Freezing one spin at a time: a lower bound for coumarin in the Hubbard model

The molecule is C₉H₆O₂, with the SMILES O=C1C=CC2=CC=CC=C2O1. Its 11 heavy atoms, numbered in that order, have one π orbital each, and the 12 bonds are 1–2–…–11, 2–11 and 5–10. The Hamiltonian is H = −t Σ hᵢⱼ + Σ εᵢnᵢ + U Σ nᵢ↑nᵢ↓, where hᵢⱼ = Σσ (c†ᵢσ cⱼσ + h.c.) hops along a bond. Here t = 1 and U = 3, so energies are in units of t. The site energy εᵢ is −1 on oxygen 1, −3.5 on oxygen 11, and 0 elsewhere.

We bound E₀, the lowest energy of this finite lattice model with 12 π electrons, from below using only 11×11 matrices.

Bounds are rounded outwards (lower ones down, upper ones up), unless marked “about”. Gaps and percentages come from the printed numbers.

The Hückel levels are −4.0734, −2.0565, −1.7798, −1.3523, −0.9187, −0.7322, 0.3967, 1.0465, 1.1407, 1.6251 and 2.2039, so 12 free electrons close a shell below a gap of 1.1289. Minimizing the one-body part and the interaction separately gives about −18.83. From above, the best determinant found, which breaks spin symmetry with |n↑ − n↓| up to 0.61, gives −11.610 and a Lanczos vector of spin 0 over 213,444 determinants gives E₀ ≤ −12.810, a correlation energy of 1.200.

Every multiplet has a state with six electrons of each spin. Write H = H↑ + H↓, where H↑ has the up spins' one-body terms and half of the interaction. The down electrons don't move in H↑ (a Falicov–Kimball model), so its minimum is found by freezing them on six atoms, raising those by 1.5, and filling the lowest six levels. H↓ has the same minimum. There are 462 patterns, and all were bounded in interval arithmetic in 0.03 s. These are the lowest eight and the highest two. A bond is cut if just one of its ends holds a frozen electron.

frozen on | equivalent patterns | bonds cut | moving electrons there | energy ≥
{2, 4, 5, 6, 8, 10} | 1 | 9 | 1.82 | −7.6086
{2, 4, 6, 7, 8, 10} | 1 | 10 | 1.85 | −7.5833
{2, 4, 6, 8, 9, 10} | 1 | 10 | 1.86 | −7.5685
{2, 3, 4, 6, 8, 10} | 1 | 10 | 1.86 | −7.5536
{2, 4, 5, 7, 9, 10} | 1 | 9 | 1.87 | −7.5017
{2, 4, 5, 7, 8, 10} | 1 | 9 | 1.94 | −7.4658
{2, 4, 7, 8, 9, 10} | 1 | 8 | 1.92 | −7.4565
{2, 4, 6, 7, 9, 10} | 1 | 10 | 1.95 | −7.4516
{1, 5, 6, 7, 8, 11} | 1 | 6 | 3.03 | −5.8089
{1, 6, 7, 8, 9, 11} | 1 | 5 | 3.01 | −5.7883

With {2, 4, 5, 6, 8, 10} frozen, the filled levels are −3.912, −1.422, −1.228, −0.733, −0.470 and 0.156, and the next is 1.691. Before rounding, the filled levels add up to the table's first energy, so E₀ ≥ 2×(−7.6086) = −15.2172. That closes 60% of the distance from −18.83 to the upper bound and leaves 201% of the correlation energy.

Nothing yet makes the frozen and the moving electrons share one density, as the two spins do at Sᶻ = 0 in any multiplet. Adding Σ wᵢ(nᵢ↑ − nᵢ↓) to H↑ and subtracting it from H↓ leaves H unchanged, and keeps the halves mirror images. A moving electron now pays wᵢ and a frozen one −wᵢ. The table gives densities per spin and atom for the pattern above, each rounded on its own, and tuned values of w, with w₁ = 0.

atom | frozen | moving | trial state | w
1 | 0 | 0.93 | 0.62 | 0
2 | 1 | 0.21 | 0.46 | −0.52
3 | 0 | 0.77 | 0.50 | −0.48
4 | 1 | 0.26 | 0.49 | −0.45
5 | 1 | 0.52 | 0.51 | −0.34
6 | 1 | 0.29 | 0.50 | −0.32
7 | 0 | 0.76 | 0.50 | −0.3
8 | 1 | 0.26 | 0.50 | −0.32
9 | 0 | 0.77 | 0.51 | −0.29
10 | 1 | 0.28 | 0.49 | −0.38
11 | 0 | 0.95 | 0.92 | 0.15

lowest patterns now | bonds cut | filled levels' sum ≥ | Σw over the pattern | energy ≥
{2, 4, 6, 8, 10, 11} | 10 | −8.5336 | −1.84 | −6.6936
{1, 4, 6, 8, 10, 11} | 10 | −8.0102 | −1.32 | −6.6902
{1, 3, 5, 7, 9, 11} | 12 | −7.9486 | −1.26 | −6.6886
{1, 2, 4, 6, 8, 10} | 11 | −8.6757 | −1.99 | −6.6857
{1, 3, 5, 7, 8, 9} | 8 | −8.4150 | −1.73 | −6.6850
{1, 4, 6, 8, 9, 10} | 8 | −8.4432 | −1.76 | −6.6832

So E₀ ≥ 2×(−6.6936) = −13.3872, and the gap shrinks by 76%, to 48% of the correlation energy. For other electron numbers N the same steps give:

U | N | a lowest pattern at w = 0 | bonds cut | E₀ ≥ | with tuned w | E₀ ≤ (determinant)
3 | 10 | {2, 6, 7, 9, 10} | 8 | −16.916 | −14.725 | −13.193
3 | 14 | {2, 5, 6, 7, 8, 9, 10} | 5 | −10.410 | −8.650 | −7.142